Dicke model of 10 + 4 qubits

Qubits with Pauli matrices X, Y, Z form groups of N = 10 and 4, and Σₛ sums over group s. They couple to an untruncated mode through q = a + a† and yₛ = ΣₛXᵢ/√Nₛ. In units of a's quantum,
H = a†a + 0.5Σ₁Zᵢ + Σ₂Zᵢ + 0.6qy₁ + 0.2qy₂.
Enclose the ground energy E over all spin sectors, and ⟨q²⟩.

Bounds are rounded outwards (lower ones down, upper ones up), and product states' energies are rounded up. Gaps come from the printed numbers.

With |A|² = A†A, a†a = |a − a†|²/4 + q²/4 − 1/2, so the commuting coordinates x = (q, y₁, y₂) have the potential xᵀKx/4, with K = [1, 1.2, 0.4; 1.2, 0, 0; 0.4, 0, 0]. The qubits' splittings are Δ = 1, 2. If each group were an oscillator (Holstein–Primakoff), the squared frequencies would be the eigenvalues of diag(1, 1, 2)(K + diag(0, 1, 2)), so z³ − 6z² + 7.24z + 2.08 = 0 and z ≈ −0.238, 2.12, 4.12. A negative root means that ⟨X⟩ = 0 is unstable at large N, so there is no estimate. A product state with ⟨X⟩ = 0.767, 0.301, and each mode in its best Gaussian state, gives E ≤ −9.505. Ritz's method on 1705 permutation-symmetric states about ⟨X⟩ = 0 gives E ≤ −9.612, a gain of C ≈ 0.107.

From below, subtract |A|²/4 for one operator A on each mode and each qubit, as if the ground state were a Gaussian in x.
For a: A = (a − a†) + 0.808q + 0.966y₁ + 0.155y₂. Its commutator leaves (0.808 − 1)/2 = −0.096.
For a qubit of group 1: A = −icY + 1.252(X − y₁/√10) + (0.552q + 0.791y₁ − 0.036y₂)/√10. Its own X has the weight 1.252 + (0.791 − 1.252)/10 = 1.2059, so c = 1/1.2059 ≈ 0.82926 makes the commutator supply 0.5Z. In the sum over the group, Σ(X − y/√N)² = N − y² and its cross terms cancel, so the group costs 10(c² + 1.252²)/4 ≤ 5.638.
For a qubit of group 2: A = −icY + 1.45(X − y₂/√4) + (0.205q − 0.084y₁ + 1.44y₂)/√4. Its own X has the weight 1.45 + (1.44 − 1.45)/4 = 1.4475, so c = 2/1.4475 ≈ 1.3817, and the cost is 4(c² + 1.45²)/4 ≤ 4.012.
Let W's rows be the linear forms in x that end each A. What is left of K is
K + diag(0, 1.252², 1.45²) − WᵀW = [0.000407, 0.00006, −0.000568; 0.00006, 0.001611, −0.000294; −0.000568, −0.000294, 0.003579].
That is positive semidefinite, with the nonzero pivots 4.1e-4, 0.0016, 0.0028, so E ≥ −0.096 − 5.638 − 4.012 = −9.746.

With more digits, and with parts of W left out:
restriction | lower bound | gap/C | time
no x in the mode's A (adiabatic) | −10.006 | 3.7 | 20 ms
W diagonal | −10.812 | 11 | 20 ms
no q in the qubits' A | −9.890 | 2.6 | 10 ms
no y in the mode's A | −9.981 | 3.4 | 20 ms
no restriction | −9.741 | 1.2 | 10 ms

Re-optimized squares give H + 0.05q² ≥ −9.37 and H − 0.05q² ≥ −10.486. Subtracting E ≤ −9.612 and dividing shows 4.84 ≤ ⟨q²⟩ ≤ 17.48 in the ground state, where a's vacuum has 1.

With one thing changed, and C taken afresh in each row:
change | product state's ⟨X⟩ | its energy | oscillator estimate | E | gap/C
mode–qubit couplings × 0.25 | 0, 0 | −9.0000000 | −9.0124595 | [−9.0124385, −9.0124304] | 6.5e-4
× 0.5 | 0, 0 | −9.00000 | −9.05557 | [−9.05504, −9.05481] | 0.0042
× 0.75 | 0, 0 | −9.0000 | −9.1717 | [−9.1607, −9.1560] | 0.030
× 1.5 | 0.963, 0.687 | −14.195 | unstable | [−14.340, −14.222] | 4.4
× 2 | 0.989, 0.872 | −22.505 | unstable | [−22.601, −22.517] | 7.0
each N × 4 | 0.767, 0.301 | −38.022 | unstable | [−38.258, −38.106] | 1.8
each N × 20 | 0.767, 0.301 | −190.110 | unstable | [−190.346, −190.192] | 1.9